An angle-dependent inverse-square term in three dimensions

(a) In polar coordinates in three dimensions, let K = −∇² + 16r² + V(θ)/r² with V = 1 − (1/2) cos θ (ħ²/2m = 1). Decide whether K is bounded below, and if so enclose its lowest energy E₀.
(b) As in (a), with V = 1 − 2 cos θ.
(c) As in (a), with V = 1 − 4 cos θ.

Bounds are rounded outwards (lower ones down, upper ones up). Gaps and percentages come from the rounded numbers as printed.

(a) Let Λ be the lowest level of the angular operator H = L² + V. The radial problem has Λ/r², so by Hardy's inequality K is bounded below if Λ > −1/4, and not if Λ < −1/4. The ground state of H has no node, so work among functions of θ alone. The angular Laplacian is Δψ = ψ″ + ψ′ cot θ, with weight sin θ. With c = cos θ ∈ [−1, 1], V = 1 − c/2.

For real W(θ), integrating ‖ψ′ + Wψ‖² by parts gives H = A†A + U, with A = d/dθ + W and U = V + div W − W², where div W = W′ + W cot θ. As A†A ≥ 0, Λ ≥ inf U, and a number lies under U if the difference can be written with no negative term. With W = a sin θ, U = a²c² + (2a − 1/2)c + 1 − a², and inf U is largest near a = 0.237. For W = (1/4) sin θ,
  div W = c/2 and W² = 1/16 − c²/16
  U = c²/16 + 15/16
  U − 15/16 = c²/16 ≥ 0
so Λ ≥ 15/16 = 0.9375.

Take ψ = 1 + c/4, so that ψ′ = −(1/4) sin θ. Averaging over the normalized measure, ⟨cⁿ⁺²⟩/⟨cⁿ⟩ = (n + 1)/(n + 3) and odd moments vanish, so ⟨c²⟩ = 1/3. Then
  norm = ⟨c²/16 + c/2 + 1⟩ = 1/48 + 1 = 49/48
  kinetic = ⟨−c²/16 + 1/16⟩ = −1/48 + 1/16 = 1/24
  potential = ⟨−c³/32 − 3c²/16 + 1⟩ = −1/16 + 1 = 15/16
and Λ ≤ (1/24 + 15/16)/(49/48) = 47/49 < 0.9592.

So K is bounded below. Its Friedrichs extension has E₀ = 8(1 + √(Λ + 1/4)), which increases with Λ: E₀ ≥ 8(1 + √(19/16)) = 8 + 2√19 > 16.7177 and E₀ ≤ 8(1 + √(237/196)) = 8 + 4√237/7 < 16.7971.

So 16.7177 ≤ E₀ ≤ 16.7971, a gap of 0.47% of E₀ itself. Numerically (uncertified) E₀ ≈ 16.79618. On the same scale the lower bound misses it by 0.47%, and the upper by 0.0055%.

(b) With c = cos θ ∈ [−1, 1], V = 1 − 2c.

With W = (bc + a) sin θ, U = b²c⁴ + 2abc³ + (a² − b² + 3b)c² + (−2ab + 2a − 2)c − a² − b + 1, and inf U is largest near a = 0.843 and b = −0.135. For W = (17/20 − 23c/160) sin θ,
  div W = −69c²/160 + 17c/10 + 23/160 and W² = −529c⁴/25600 + 391c³/1600 − 17967c²/25600 − 391c/1600 + 289/400
  U = 529c⁴/25600 − 391c³/1600 + 6927c²/25600 − 89c/1600 + 337/800
  U − 33/80 = (1 − c)[(225/3584)(c − 28/75)² + c²(28839/179200 − 529c/25600)] ≥ 0
so Λ ≥ 33/80 = 0.4125.

Take ψ = 1 + 7c/8 + c²/4, so that ψ′ = (−c/2 − 7/8) sin θ. Averaging over the normalized measure, ⟨cⁿ⁺²⟩/⟨cⁿ⟩ = (n + 1)/(n + 3) and odd moments vanish, so ⟨c²⟩ = 1/3 and ⟨c⁴⟩ = 1/5. Then
  norm = ⟨c⁴/16 + 7c³/16 + 81c²/64 + 7c/4 + 1⟩ = 1/80 + 27/64 + 1 = 459/320
  kinetic = ⟨−c⁴/4 − 7c³/8 − 33c²/64 + 7c/8 + 49/64⟩ = −1/20 − 11/64 + 49/64 = 87/160
  potential = ⟨−c⁵/8 − 13c⁴/16 − 67c³/32 − 143c²/64 − c/4 + 1⟩ = −13/80 − 143/192 + 1 = 89/960
and Λ ≤ (87/160 + 89/960)/(459/320) = 611/1377 < 0.4438.

So K is bounded below. Its Friedrichs extension has E₀ = 8(1 + √(Λ + 1/4)), which increases with Λ: E₀ ≥ 8(1 + √(53/80)) = 8 + 2√265/5 > 14.5115 and E₀ ≤ 8(1 + √(3821/5508)) = 8 + 4√64957/153 < 14.6632.

So 14.5115 ≤ E₀ ≤ 14.6632, a gap of 1.0% of E₀ itself. Numerically (uncertified) E₀ ≈ 14.65836. On the same scale the lower bound misses it by 1.0%, and the upper by 0.033%.

(c) With c = cos θ ∈ [−1, 1], V = 1 − 4c.

With W = (bc + a) sin θ, U = b²c⁴ + 2abc³ + (a² − b² + 3b)c² + (−2ab + 2a − 4)c − a² − b + 1, and inf U is largest near a = 1.38 and b = −0.250. For W = (139/100 − 13c/50) sin θ,
  div W = −39c²/50 + 139c/50 + 13/50 and W² = −169c⁴/2500 + 1807c³/2500 − 3729c²/2000 − 1807c/2500 + 19321/10000
  U = 169c⁴/2500 − 1807c³/2500 + 2169c²/2000 − 1243c/2500 − 6721/10000
  U + 3/4 = (c − 1/3)²[(1 − c)(1144/1875 − 169c/2500) + 451/30000] + (1139/135000 − 691c/135000) ≥ 0
so Λ ≥ −3/4 = −0.75.

Take ψ = 1 + 7c/4 + c², so that ψ′ = (−2c − 7/4) sin θ. Averaging over the normalized measure, ⟨cⁿ⁺²⟩/⟨cⁿ⟩ = (n + 1)/(n + 3) and odd moments vanish, so ⟨c²⟩ = 1/3 and ⟨c⁴⟩ = 1/5. Then
  norm = ⟨c⁴ + 7c³/2 + 81c²/16 + 7c/2 + 1⟩ = 1/5 + 27/16 + 1 = 231/80
  kinetic = ⟨−4c⁴ − 7c³ + 15c²/16 + 7c + 49/16⟩ = −4/5 + 5/16 + 49/16 = 103/40
  potential = ⟨−4c⁵ − 13c⁴ − 67c³/4 − 143c²/16 − c/2 + 1⟩ = −13/5 − 143/48 + 1 = −1099/240
and Λ ≤ (103/40 − 1099/240)/(231/80) = −481/693 < −0.694.

So −0.750 ≤ Λ ≤ −0.694, a gap of 12% of Λ's distance from the Hardy limit (0.455). Numerically (uncertified) Λ ≈ −0.7049. On the same scale the lower bound misses it by 9.9%, and the upper by 2.4%. As Λ < −1/4, K is unbounded below: shrinking a state sends its energy to −∞.